A two-electron GaN quantum dot in a magnetic field

Two electrons move in a continuous plane with ħω₀ = 3 meV of parabolic confinement and a perpendicular field of 5 T. GaN is modelled by one band with m* = 0.2, dielectric constant 9.5 and |g*| = 2, taking 1 hartree = 27211.4 meV and μ_B = 0.057884 meV/T as exact. Is the ground state a singlet or a triplet?

Bounds on ε, on energies and on the fields at which levels change order are rounded outwards (lower ones down, upper ones up). Percentages come from the printed bounds.

In meV, ½ħω_c = 0.057884 × 5/0.2 = 1.447100, ħω = √(3² + 1.447100²) = 3.330780, and the effective hartree is 27211.4 × 0.2/9.5² = 60.30227. So the relative motion is p² + r²/4 + λ/r with λ = √(60.30227/3.330780) = 4.254944. If λ/r raises its lowest level of angular momentum m by ε, the energy is 3.330780(2 + m + ε) − 1.447100m, less 2 × 0.057884 × 5 = 0.578840 for the triplets of odd m. Only m ≥ 0 can win.

In the free state, Bazley gives ε ≥ min(λ/⟨r⟩, 2), and first order ε ≤ λ⟨r⟩/(2m + 1). The tangent 1/r ≥ 3/2a − r²/2a³ leaves an oscillator.
m | ⟨r⟩ | Bazley | a | tangent | first order
0 | √(π/2) | 2.000 | 2.2 | 2.9011 + 1(√0.2008 − 1), so 2.349 | 5.333
1 | (3/2)√(π/2) | 2.000 | 2.5 | 2.5530 + 2(√0.4554 − 1), so 1.902 | 2.667
2 | (15/8)√(π/2) | 1.810 | 2.8 | 2.279434 + 3(√0.612341 − 1), so 1.627 | 2.000

Now let f be that state times n powers of r. Rayleigh–Ritz gives upper bounds, and the inner projection λ/r ≥ λ|g⟩⟨g|r|g⟩⁻¹⟨g|, on the functions g = (free Hamiltonian − energy)f, gives lower ones.
m | at λ = 0 | simple bounds | n = 8
0 | 6.662 | [14.485, 24.425] | [16.56969, 16.56970]
1 | 7.966 | [14.627, 16.850] | [15.41234, 15.41235]
2 | 10.429 | [16.457, 17.091] | [16.52048, 16.52049]
The tangent at a = 3.1 puts m = 3 above 16.528 even with the Zeeman term, and rises by about 1.4 for each further m. So the ground state is the m = 1 triplet, with the m = 2 singlet 1.10813 to 1.10815 meV higher. Of the listed m, the simple bounds would leave m = 0, 1 and 2 open.

The first five m have these energies at other fields, where a higher m may lie lower.
B (T) | ħω | λ | m = 0 | m = 1 | m = 2 | m = 3 | m = 4
0 | √(9 + 0²) = 3.000 | 4.483 | [15.259, 15.260] | [16.014, 16.015] | [17.756, 17.757] | [19.969, 19.970] | [22.425, 22.426]
1.25 | √(9 + 0.3618²) = 3.022 | 4.467 | [15.346, 15.347] | [15.602, 15.603] | [17.142, 17.143] | [18.866, 18.867] | [21.125, 21.126]
2.5 | √(9 + 0.7236²) = 3.086 | 4.420 | [15.602, 15.603] | [15.373, 15.374] | [16.742, 16.743] | [18.013, 18.014] | [20.113, 20.114]
7.5 | √(9 + 2.171²) = 3.703 | 4.035 | [18.016, 18.017] | [15.978, 15.979] | [16.919, 16.920] | [16.685, 16.686] | [18.470, 18.471]
10 | √(9 + 2.8942²) = 4.1685 | 3.803 | [19.790, 19.791] | [16.910, 16.911] | [17.758, 17.759] | [16.908, 16.909] | [18.681, 18.682]
15 | √(9 + 4.341²) = 5.277 | 3.380 | [23.883, 23.884] | [19.409, 19.410] | [20.221, 20.222] | [18.304, 18.305] | [20.223, 20.224]

These selected pairs of levels provably change order:
m | n | between (T) | width/upper end | time
0 and 1 | 2 | not resolved | – | –
0 and 1 | 3 | 1.868 and 1.935 | 3.5% | 0.27 s
0 and 1 | 4 | 1.90559 and 1.90561 | 0.0010% | 0.20 s
1 and 3 | 8 | 9.99219 and 9.99220 | 0.00010% | 0.24 s